The lowest π level of charges 4 and −1 at R = 2.2, by local energies

In atomic units and in the 3D continuum, one electron has h = −∇²/2 − 4/r₁ + 1/r₂, with the two centres fixed 2.2 apart. Bound its lowest energy E with angular momentum 1 about the axis.

Final and intermediate bounds are rounded outwards (lower ones down, upper ones up), with their coefficients and those of P rounded in the safe direction. Gaps come from the printed bounds.

1. One centre. Dropping 1/r₂ leaves an atom, whose lowest level here has n = 2: E ≥ −4²/8 = −2.

2. Separation. Put ξ = (r₁ + r₂)/2.2, η = (r₂ − r₁)/2.2, x = (1 − η)/2 and ψ = ρe^(iφ)·(ξ + c)^σ·e^(βη − pξ)P(x), with σ = 6.6/(2p) − 2. Then hψ/ψ + 2p²/2.2² = (GP/P − f)/(2r₁r₂), where y = 1/(ξ + c),
f = σ[2pc + σ + 3 − 2(p(c² − 1) + c(σ + 1))y + (σ − 1)(c² − 1)y²] and GP = x(1 − x)(4(p² − β²)P + 4βP′ − P″) + (1 − 2x)((4β − 11)P − 2P′).
By Barta's inequality, P > 0 and GP ≥ P·max f prove that h, at angular momentum 1, is at least −2p²/R², with R the distance between the centres. P comes from the power series, and a polynomial is nonnegative on [0, 1] if its coefficients' running sums are. Here ρ and φ are cylindrical coordinates.
At p = 2.04, σ = 6.6/4.08 − 2 ≈ −0.38235, and c = 0.9 gives f ≤ −2.404 + 0.129y − 0.100y² ≤ −2.363 for 0 < y ≤ 1/1.9.
With β = 2.2, P = 1 has GP + 2.363P = 0.163 + 1.6864x + 2.7136x², with running sums 0.163, 1.8494, 4.563.
So E ≥ −2·2.04²/2.2² = −5202/3025 ≥ −1.71967.
At p = 1.977, σ = 6.6/3.954 − 2 ≈ −0.33080, and c = 0.88 gives f ≤ −2.0340 + 0.0946y − 0.0993y² ≤ −2.0114 for 0 < y ≤ 1/1.88.
With β = 2, P = 1 − 0.5x has GP + 2.0114P = 0.0114 + 0.128416x + 1.548826x² − 0.182942x³, with running sums 0.0114, 0.139816, 1.688642, 1.5057.
So E ≥ −2·1.977²/2.2² ≥ −1.61510.
At p = 1.9615, σ = 6.6/3.923 − 2 ≈ −0.31761, and c = 0.874 gives f ≤ −1.94096 + 0.08465y − 0.09881y² ≤ −1.92283 for 0 < y ≤ 1/1.874.
With β = 1.9, P = 1 − 0.7386x + 0.0455x² has GP + 1.92283P = 0.00003 + 0.000206762x + 0.0187222056x² + 0.3626393289x³ − 0.0432217695x⁴, with running sums 0.00003, 0.000236762, 0.0189589676, 0.3815982965, 0.338376527.
So E ≥ −2·1.9615²/2.2² ≥ −1.58987.

3. A trial state. Take ρe^(iφ)·e^(−2.08ξ)Y with Y = 1 + 2.6η + 4η² + 2.7η³. The volume element is (ξ² − η²)dξ dη. So for charges Z₁ and Z₂ and a decay rate w in ξ, ⟨h⟩ = 2⟨w²(ξ² − 1) + (1 − η²)Y′²/Y² − R(Z₁ + Z₂)ξ − R(Z₁ − Z₂)η⟩/(R²⟨ξ² − η²⟩), with separate averages over ξ and η. The prefactor is harmonic, so it only changes the weights. The weight (ξ² − 1)e^(−4.16ξ) on ξ > 1 gives ⟨ξ⟩ = 20491/13416 and ⟨ξ²⟩ ≈ 2.468611. Also
Y² = 1 + 5.2η + 14.76η² + 26.2η³ + 30.04η⁴ + 21.6η⁵ + 7.29η⁶ and (1 − η²)Y′² = 6.76 + 41.6η + 99.36η² + 88η³ − 40.51η⁴ − 129.6η⁵ − 65.61η⁶.
The weight (1 − η²)Y² has mean 3437/750 on |η| < 1, and gives ⟨η⟩ = 15100/24059, ⟨η²⟩ ≈ 0.4533791 and ⟨(1 − η²)Y′²/Y²⟩ = 70124/24059. So
⟨h⟩ ≈ 2(2.08²·1.468611 + 2.914668 − 6.6·1.527355 − 11·0.6276238)/(2.2²(2.468611 − 0.4533791)), and ⟨h⟩ ≤ −1.58215.

Result: −1.58987 ≤ E ≤ −1.58215. Relative to the trial state's total binding, 1.58215, the gaps are 26.4% (one centre), 8.7% (P of degree 0), 2.1% (P of degree 1) and 0.49% (P of degree 2). Numerical separation gives −1.58777 (uncertified), 0.0021 above the lower bound and 0.00562 below the upper. At p = 1.9615, the best functions of ξ and η would have max f ≈ −1.923171 and min GP/P ≈ −1.912970 (uncertified), where the proof has −1.92283 for both.
With the centres' own energy −4/2.2, the total lies between −3.40806 and −3.40033, at least 1.40033 below the separated limit −2.

Second case. One electron has h = −∇²/2 − 4/r₁ + 1/r₂, with the two centres fixed 3.3 apart.

1. One centre. As in the last case.

2. Separation. Put ξ = (r₁ + r₂)/3.3, η = (r₂ − r₁)/3.3, x = (1 − η)/2 and ψ = ρe^(iφ)·(ξ + c)^σ·e^(βη − pξ)P(x), with σ = 9.9/(2p) − 2. Then hψ/ψ + 2p²/3.3² = (GP/P − f)/(2r₁r₂), where y = 1/(ξ + c),
f = σ[2pc + σ + 3 − 2(p(c² − 1) + c(σ + 1))y + (σ − 1)(c² − 1)y²] and GP = x(1 − x)(4(p² − β²)P + 4βP′ − P″) + (1 − 2x)((4β − 16.5)P − 2P′).
At p = 3.11, σ = 9.9/6.22 − 2 ≈ −0.40836, and c = 0.92 gives f ≤ −3.395 + 0.055y − 0.088y² ≤ −3.386 for 0 < y ≤ 1/1.92.
With β = 3.3, P = 1 has GP + 3.386P = 0.086 + 1.7284x + 4.8716x², with running sums 0.086, 1.8144, 6.686.
So E ≥ −2·3.11²/3.3² ≥ −1.77633.
At p = 3.055, σ = 9.9/6.11 − 2 ≈ −0.37971, and c = 0.92 gives f ≤ −3.1293 + 0.0771y − 0.0804y² ≤ −3.1108 for 0 < y ≤ 1/1.92.
With β = 3, P = 1 − 0.695x has GP + 3.1108P = 0.0008 + 0.177594x − 0.1729095x² + 0.9258095x³, with running sums 0.0008, 0.178394, 0.0054845, 0.931294.
So E ≥ −2·3.055²/3.3² ≥ −1.71406.
At p = 3.053, σ = 9.9/6.106 − 2 ≈ −0.37864, and c = 0.92 gives f ≤ −3.1196 + 0.0778y − 0.0801y² ≤ −3.1007 for 0 < y ≤ 1/1.92.
With β = 3, P = 1 − 0.7x + 0.01x² has GP + 3.1007P = 0.0007 + 0.002746x + 0.2445058x² + 0.76109756x³ − 0.01283236x⁴, with running sums 0.0007, 0.003446, 0.2479518, 1.00904936, 0.996217.
So E ≥ −2·3.053²/3.3² ≥ −1.71182.

3. A trial state. Take ρe^(iφ)·e^(−3.2ξ)Y with Y = 1 + 3η + 6η² + 11η³ + 8η⁴. The weight (ξ² − 1)e^(−6.4ξ) on ξ > 1 gives ⟨ξ⟩ = 1579/1184 and ⟨ξ²⟩ = 17367/9472. Also
Y² = 1 + 6η + 21η² + 58η³ + 118η⁴ + 180η⁵ + 217η⁶ + 176η⁷ + 64η⁸ and (1 − η²)Y′² = 9 + 72η + 333η² + 912η³ + 1515η⁴ + 1128η⁵ − 833η⁶ − 2112η⁷ − 1024η⁸.
The weight (1 − η²)Y² has mean 21242/1155 on |η| < 1, and gives ⟨η⟩ = 23188/31863, ⟨η²⟩ ≈ 0.5632166 and ⟨(1 − η²)Y′²/Y²⟩ = 8192/1677. So
⟨h⟩ ≈ 2(3.2²·0.833509 + 4.884914 − 9.9·1.333615 − 16.5·0.7277406)/(3.3²(1.833509 − 0.5632166)), and ⟨h⟩ ≤ −1.70462.

Result: −1.71182 ≤ E ≤ −1.70462. Relative to the trial state's total binding, 1.70462, the gaps are 17.3% (one centre), 4.2% (P of degree 0), 0.55% (P of degree 1) and 0.42% (P of degree 2). Numerical separation gives −1.70943 (uncertified). At p = 3.053, the best functions of ξ and η would have max f ≈ −3.10099 and min GP/P ≈ −3.08468 (uncertified), where the proof has −3.1007 for both.
With the centres' own energy −4/3.3, the total lies between −2.92395 and −2.91674, at least 0.91674 below the separated limit −2.